The head of the 1 ← 0 band of ³⁹K¹⁴N

For the ³Σ⁻ state of ³⁹K¹⁴N, with electron spin ignored, let ρ = r/(2.601 Å) > 0 be the scaled bond length and z = 1 − 1/ρ. At rotational quantum number J, in cm⁻¹,

H_J = 0.2419(−d²/dρ² + J(J + 1)/ρ²) + V, V = 87300z² − 130000z³ − 54000z⁴ − 15000z⁵ + 1100000z⁶.

The constant B = 0.2419 belongs to the reduced mass 10.301 u. V was fitted to B3LYP/def2-TZVPP energies from 2.25 to 3.31 Å (rms error 2 cm⁻¹ about its unrounded minimum) and made to keep a single well outside that range; the rounded numbers define H_J.

Its eigenvalues are E(v, J), v = 0, 1, …. The R branch has lines R(J) = E(1, J + 1) − E(0, J). Find a J at which they stop rising and turn back, and prove it. All claims are about this model, not about experiment.

Bounds, including derived ones, are rounded outwards (lower ones down, upper ones up). Widths come from the rounded bounds, not all of which are printed.

An uncertified grid solution has rotational constants B₀ = 0.240388 and B₁ = 0.237344. With m = J + 1 the lines are then near 284.58 + 0.477732m − 0.003044m², highest at J ≈ 77.47. The centrifugal term −4Dm³, with D = 0.2419²/87300 = 6.70×10⁻⁷, moves this to 70.7, and the grid's own lines peak at J = 69. A proof needs opposite signs for

R(69) − R(68) = E(1, 70) − E(1, 69) − E(0, 69) + E(0, 68),
R(70) − R(69) = E(1, 71) − E(1, 70) − E(0, 70) + E(0, 69).

Upper bounds alone decide neither. Sharp lower bounds up to v = 1 need a rough one on v = 2. Sturm's theorem gives V ≥ 48700(z + 0.008)² − 9 on z < 1. This Kratzer potential has the exact levels 48700·1.008²·(1 − g/n²) − 9, with g = 48700/0.2419 = 201322.861 and n = v + ½ + √(g + (J + ½)²). Hence E(2, 68) ≥ 1646.3 (n = 456.388875), E(2, 69) ≥ 1678.1 (n = 456.540869), E(2, 70) ≥ 1710.4 (n = 456.695014) and E(2, 71) ≥ 1743.1 (n = 456.851308).

At J = 70, the 2 functions ρ^(578.4 + k) exp(−566ρ), k = 0, 1, have Ritz values θ = 1322.57, 1592.01, rounded up. The residuals (H − θᵢ)φᵢ of the Ritz vectors have the Gram matrix

G ≈ [64.98, −29.52; −29.52, 242.9].

The distances to 1710.4 are d = 387.8, 118.4. Lehmann's lower bounds are the eigenvalues of the matrix form of Temple's formula,

θᵢδᵢⱼ − Gᵢⱼ/√(dᵢdⱼ) ≈ [1322.40, 0.14; 0.14, 1589.95],

namely E(0, 70) ≥ 1322.39 and E(1, 70) ≥ 1589.94.

The table's first two rows take their upper bounds from ρ^578.4 to ρ^579.4, times exp(−566ρ), and each later row adds one power at either end. Widths of enclosures are relative to 2B = 0.4838, the spacing of lines near the band's origin. Bounds that are not printed are kept to 7 decimals. Lehmann's times leave out optimizing the Kratzer potential and the exponents.

lower bounds | width of E(0, 70) | width of E(1, 70) | R(69) − R(68) | R(70) − R(69) | time
Kratzer | 6870% | 18900% | [−125, 125] | [−125, 125] | 200 ms
Lehmann, 2 functions | 37% | 428% | [−2.3, 2.3] | [−2.3, 2.3] | 20 ms
Lehmann, 4 functions | 0.56% | 409% | [−2.0, 2.0] | [−2.0, 2.0] | 30 ms
Lehmann, 6 functions | 0.058% | 1.2% | [−0.006, 0.008] | [−0.013, 0.000] | 30 ms
Lehmann, 8 functions | 0.00017% | 0.056% | [0.00079, 0.00130] | [−0.00717, −0.00655] | 30 ms
Lehmann, 10 functions | 2.1×10⁻⁵% | 0.0025% | [0.001056, 0.001081] | [−0.006845, −0.006819] | 40 ms
Lehmann, 12 functions | 2.1×10⁻⁵% | 4.1×10⁻⁵% | [0.0010683, 0.0010688] | [−0.0068320, −0.0068315] | 50 ms

Both signs are first decided with 8 functions. The last row gives

J | E(0, J) | E(1, J + 1) | R(J)
68 | [1257.4915491, 1257.4915492] | [1559.4231027, 1559.4231028] | [301.9315535, 301.9315537]
69 | [1289.7688134, 1289.7688135] | [1591.7014355, 1591.7014357] | [301.9326220, 301.9326223]
70 | [1322.4869859, 1322.4869860] | [1624.4127763, 1624.4127764] | [301.9257903, 301.9257905]

So the R branch of ³⁹K¹⁴N turns back at J = 69, about 17.4 cm⁻¹ above the band's origin. The rigid estimate 77.47 is 8 lines too late, and the corrected one, 70.7, is 2 lines too late.

Gaps and ratios use the printed bounds unless stated. Intermediate decimals and uncertified values are each rounded from full precision, but the formula for the lines and both estimates of J use the printed constants.